Bosons with pair hopping on the fishbone chain at filling 1

Each site of the infinite fishbone chain (a backbone of A sites, each with two B sites hanging from it) holds any number of bosons, n = b†b. An A site (1/3 of all) has 2 backbone bonds and 2 side bonds, and a B site has 1 side bond.
H = −Σ_backbone K_ij − 3 Σ_side K_ij + Σ u_i, with K_ij = b_i†b_j + 0.2b_i†²b_j² + h.c. and u = 6n(n − 1).
Bound e, the lowest energy per site at mean density ⟨n⟩ = 1.

Bounds and percentage ranges are rounded outwards (lower ends down, upper ends up). Gaps and other percentages come from the printed numbers.

Anderson's bound writes H as a sum of overlapping cluster Hamiltonians h, each at least its lowest level. A chemical potential handles the density: replacing u by v = u − 2n shifts e by −2. Each h conserves N = Σ n, so small N can be diagonalized (levels at or near the minimum are rounded down, to certified floors). For the tail of large N, h is bounded by a sum of one-site floors, since K_ij ≤ κ_i + κ_j with κ = 0.8n + 0.2n².
A backbone bond has h = −K₁₂ + (1/8)(v₁ + v₂). On |1, 1⟩, |2, 0⟩ (symmetrized) it is [−1/2, −2; −2, 0.6]. For N = 0…4 the lowest levels are 0, −1.25, −2.024, −2.2329, −1.894. For whole n the floor is 0.55n² − 1.8n ≥ n − 3.45 on each end, so h ≥ N − 6.9, which is at least −1.9 from N = 5 on.
A side bond, from A to B, has h = −3K₁₂ + (3/8)v₁ + v₂. On |0, 2⟩, |1, 1⟩, |2, 0⟩ it is [8, −3√2, −1.2; −3√2, −11/4, −3√2; −1.2, −3√2, 3]. For N = 0…4 the lowest levels are 0, −4.439, −6.3056, −5.078, −1.024. For whole n the floor is 1.65n² − 5.4n ≥ 5n − 16.35 on A and 5.4n² − 10.4n ≥ 5n − 10 on B, so h ≥ 5N − 26.35, which is at least −1.35 from N = 5 on.
So e ≥ 2 + 1/3 × (−2.2329) + 2/3 × (−6.3056) ≥ −2.949.

For the star of bonds around an A site, let h be 0.92u − 2.2n at the centre, plus the mean of 0.08u − 0.04n − K over its 2 backbone neighbours, plus the mean of 2u − 4.48n − 6K over its 2 side neighbours. For N = 0…9 the lowest levels are 0, −6.501, −10.788, −12.803, −13.256, −13.497, −13.5052, −13.293, −12.862, −12.213, and none is below −11.347 from there to N = 19. For whole n the floor is 4.12n² − 13.32n ≥ 1.8n − 13.76 on the centre, 0.14n² − 0.66n ≥ 1.8n − 10.8 on each of 2 tips and 5.4n² − 10.64n ≥ 1.8n − 7.04 on each of 2 tips, so h ≥ 1.8N − 49.44, which is at least −13.44 from N = 20 on. The stars add up to H with u replaced by u − 2.24n, so e ≥ 2.24 + 1/3 × (−13.5052) ≥ −2.262.

Trial states bound e from above. The best Gutzwiller product of one-site states that was found has probabilities P(0), P(1), … ≈ 0.173, 0.543, 0.244, 0.037, 0.003, <0.001, … with |⟨b⟩| = 1.01 on A, and 0.201, 0.683, 0.110, 0.006, <0.001, … with |⟨b⟩| = 0.81 on B. From its unrounded amplitudes, on-site energy 2.5461 and hopping −4.2378 give e ≤ −1.691. Products of clusters of 2 and 1 sites, holding 1/2 of the side bonds, give −1.832. Matrix-product states of bond dimension 2, 4, 8 and 12 give −2.014, −2.118, −2.132 and −2.134.

In the table, a cluster's bonds first have equal weights within a class, each with its share of its ends. Then each u, n and bond gets its own weight. The chemical potential is optimized for every entry. Sectors up to the listed N are certified one by one, on symmetric states, which hold the lowest level by Perron–Frobenius. Gaps from the reweighted bounds to −2.134 are relative to T = 4.17, the size of the hopping energy in the matrix-product state.
clusters | sites | N ≤ | states in the largest sector | e ≥ (equal) | e ≥ (reweighted) | gap | seconds
bonds | 2, 2 | 24 | 25 | −2.948 | −2.806 | 16% | 0.3
stars | 5 | 19 | 2640 | −2.271 | −2.260 | 3.0% | 2
sections 2 sites long | 6 | 15 | 2508 | −2.272 | −2.272 | 3.3% | 0.5

Once averaged over the lattice's symmetries, a state has the same ⟨n⟩, ⟨u⟩ and ⟨K⟩ throughout each class, and reweighting exploits that. The optimum of the equally weighted stars has these uncertified averages:
part | averages | its best share of the class's u or K
α: 1 A site of degree 4 | ⟨n⟩ = 1.15, ⟨u⟩ = 3.69 | 0.92
β: 2 A sites of degree 1 | ⟨n⟩ = 0.99, ⟨u⟩ = 1.71 | 0.08
γ: 2 B sites of degree 1 | ⟨n⟩ = 0.94, ⟨u⟩ = 1.26 | 1.00
2 backbone bonds α–β | ⟨K⟩ = 1.67 | 1.00
2 side bonds α–γ | ⟨K⟩ = 1.85 | 1.00
After reweighting, ⟨u⟩ = 3.65 on A sites, ⟨u⟩ = 1.24 on B sites, ⟨K⟩ = 1.89 on backbone bonds and ⟨K⟩ = 1.84 on side bonds. Leaving the weights of n or of u unoptimized gives −2.262 or −2.264. With all weights free, also making equivalent sites agree on every P(n) up to n = 4 adds nothing visible. At the reweighted optimum (−2.260) the 5-site cluster has N = 5 and 6 with weights 0.72 and 0.28. Thus −2.260 ≤ e ≤ −2.134, and the Gutzwiller bound is too high by 10% to 14% of T.

With the hopping scaled by s, using reweighted stars:
s | e ≥ | Gutzwiller e ≤ | its largest |⟨b⟩|
1/4 | −0.137 | 0.000 | 0
1/2 | −0.563 | −0.101 | 0.69
3/4 | −1.285 | −0.739 | 0.92
5/4 | −3.411 | −2.829 | 1.07
As e is concave in s, the true hopping energy at s = 1 is at least (−3.411 + 2.134)/0.25 = −5.108 and at most (−2.134 + 1.285)/0.25 = −3.396.